Ground-space overlaps and the gap of a qubit chain with a deformed, magnetized cluster state

On an infinite chain with the states |0⟩, |1⟩, Ω has amplitudes ⋯A(s₁)A(s₂)⋯, where
A(0) = [[0,0], [1,1]]
A(1) = [[1/2,−1/4], [0,0]]
In H = Σhᵢ, each h projects 3 adjacent sites on the kernel of their density matrix in Ω. Bound the bulk gap Δ.

All bounds are rounded outwards (lower ones down, upper ones up). Percentages come from the printed bounds.

The entries of A(s₁)A(s₂)A(s₃) give the 3-site states that occur in Ω:
(1,1): −(1/4)|100⟩ − (1/8)|101⟩ − (1/8)|110⟩ + (1/8)|111⟩
(1,2): −(1/4)|100⟩ + (1/16)|101⟩ − (1/8)|110⟩ − (1/16)|111⟩
(2,1): |000⟩ + (1/2)|001⟩ − (1/4)|010⟩ + (1/4)|011⟩
(2,2): |000⟩ − (1/4)|001⟩ − (1/4)|010⟩ − (1/8)|011⟩
They span 4 of 8 dimensions. Products of length 2 span all 2×2 matrices and 3 sites have exactly 4 zero-energy states. So on any longer stretch those differ only by their end indices, and Ω is the infinite chain's only one.

Lower bounds. Let εₘ be the least nonzero level of m consecutive terms with open ends. Terms more than 2 apart commute, so their products are ≥ 0, and ‖h‖ ≤ 1. Squaring the block and adding its translates, as Knabe did, then gives Δ ≥ (mεₘ − 2²)/(m − 2). Gosset and Mozgunov's weights j(m + 1 − j) on the terms give (275/252)(ε₉ − 123/275) at m = 9. A semidefinite program also finds a γ for which H² − γH splits into positive m-term pieces and positive distant products, so Δ ≥ γ.
m | largest matrix | εₘ ≥ | Knabe | Gosset–Mozgunov | unknowns in the program | γ | seconds
3 | 8 | 0.6622 | none | none | 24 | 0.6718 | 0.02
4 | 16 | 0.6627 | none | none | 112 | 0.67951 | 0.04
5 | 32 | 0.6667 | none | none | 480 | 0.680296 | 0.1
6 | 64 | 0.6697 | 0.00455 | none | 1984 | 0.680361 | 2
7 | 128 | 0.6716 | 0.140 | 0.0317 | – | not run | 0.03
8 | 256 | 0.6729 | 0.230 | 0.160 | – | not run | 0.1
9 | 512 | 0.6738 | 0.294 | 0.247 | – | not run | 0.8

The transfer map E(X) = ΣA(s)XA(s)ᵀ is [[4,−2,−2,1], [0,0,0,0], [0,0,0,0], [16,16,16,16]]/16 on X₁₁,X₁₂,X₂₁,X₂₂. From x²(16x² − 20x + 3) = 0 its top eigenvalue is λ = (5 + √13)/8, with left eigenvector L = [[1,0.6514], [0.6514,0.8257]] and right R = diag(1, 13.21). The next in modulus is 0.174, so the correlation length is 0.549.

Inner products of n-site ground states are entries of Eⁿ:
E²: [[8,2,2,5], [0,0,0,0], [0,0,0,0], [80,56,56,68]]/64
E³: [[14,8,8,11], [0,0,0,0], [0,0,0,0], [176,116,116,146]]/128
E⁴: [[116,74,74,95], [0,0,0,0], [0,0,0,0], [1520,992,992,1256]]/1024
E⁵: [[31/256,161/2048,161/2048,409/4096], [0,0,0,0], [0,0,0,0], [409/256,533/512,533/512,1351/1024]]
They fix δ = ‖G_XY G_YZ − G_XYZ‖, where G projects on the zero-energy states of adjacent stretches X, Y, Z. Following Fannes, Nachtergaele and Werner, cover the chain by blocks XY of m terms, s = |X| = |Z| sites apart. Each is at least εₘ(1 − G), and those projectors add up to an operator with gap at least 1 − 2δ. Averaging over the s placements gives Δ ≥ (s/m)εₘ(1 − 2δ):
3+2+3 sites: δ ≤ 0.168, Δ ≥ (3/3)·0.6622·0.664 ≥ 0.439
3+3+3 sites: δ ≤ 0.0274, Δ ≥ (3/4)·0.6627·0.9452 ≥ 0.469
4+3+4 sites: δ ≤ 0.0265, Δ ≥ (4/5)·0.6667·0.947 ≥ 0.505
4+4+4 sites: δ ≤ 0.00429, Δ ≥ (4/6)·0.6697·0.99142 ≥ 0.442
5+4+5 sites: δ ≤ 0.00426, Δ ≥ (5/7)·0.6716·0.99148 ≥ 0.475
5+5+5 sites: δ ≤ 0.000691, Δ ≥ (5/8)·0.6729·0.998618 ≥ 0.419
6+5+6 sites: δ ≤ 0.00069, Δ ≥ (6/9)·0.6738·0.99862 ≥ 0.448
Nachtergaele's martingale method instead sorts an excitation by the leftmost site Z at which it leaves the ground space. If YZ has n sites and m terms, X is infinite and δ√n < 1, then Δ ≥ εₘ(1 − δ√n)²/m:
∞+4+1 sites: δ ≤ 0.00646, δ√5 ≤ 0.015, Δ ≥ 0.6622·0.985²/3 ≥ 0.214
∞+5+1 sites: δ ≤ 0.00105, δ√6 ≤ 0.003, Δ ≥ 0.6627·0.997²/4 ≥ 0.164
∞+6+1 sites: δ ≤ 0.000171, δ√7 ≤ 0.001, Δ ≥ 0.6667·0.999²/5 ≥ 0.133
∞+7+1 sites: δ ≤ 0.000028, δ√8 ≤ 0.001, Δ ≥ 0.6697·0.999²/6 ≥ 0.111
∞+8+1 sites: δ ≤ 0.000005, δ√9 ≤ 0.001, Δ ≥ 0.6716·0.999²/7 ≥ 0.0957
∞+9+1 sites: δ ≤ 0.000001, δ√10 ≤ 0.001, Δ ≥ 0.6729·0.999²/8 ≥ 0.0839
∞+10+1 sites: δ ≤ 0.000001, δ√11 ≤ 0.001, Δ ≥ 0.6738·0.999²/9 ≥ 0.0747

One site has density matrix [[0.916,−0.143], [−0.143,0.0840]]. A single mode Σₓe^(ikx)(Oₓ − ⟨O⟩)Ω is orthogonal to Ω, so Δ is at most its energy f/S, where f and S are the Fourier sums over all x of ⟨O₀†HOₓ⟩ and of the connected Cₓ = ⟨O₀†Oₓ⟩. Cₓ and S come from unrounded values. Leaving out each O that repeats a bound:
O | ⟨O⟩ | C₀, C₁, C₂ | f | k | S | Δ ≤
|0⟩⟨0| | 0.916 | 0.0769, 0.0125, 0.00202 | 0.07280 | 0 | 0.1067 | 0.683
|0⟩⟨1| | −0.143 | 0.0637, 0.0128, 0.0182 | 0.09095 + 0.01337 cos k + 0.03260 cos 2k | 0 | 0.1327 | 1.04
|1⟩⟨0| | −0.143 | 0.896, 0.0128, 0.0182 | 1.69 + 0.339 cos k + 0.0693 cos 2k | π | 0.901 | 1.58
Optimizing a plane wave of one tensor that replaces the A's on 1, 2, 3, 4, 5, 6 sites (4, 8, 16, 32, 64, 128 parameters, 0.08 s) gives Δ ≤ 0.68053, 0.680382, 0.680372, 0.680371, 0.680371, 0.680371 at k = 0.

So 0.680361 ≤ Δ ≤ 0.680371, a width of 0.0015% of the upper bound. Overlapping blocks reach 74% of the upper bound, and the martingale method 31%.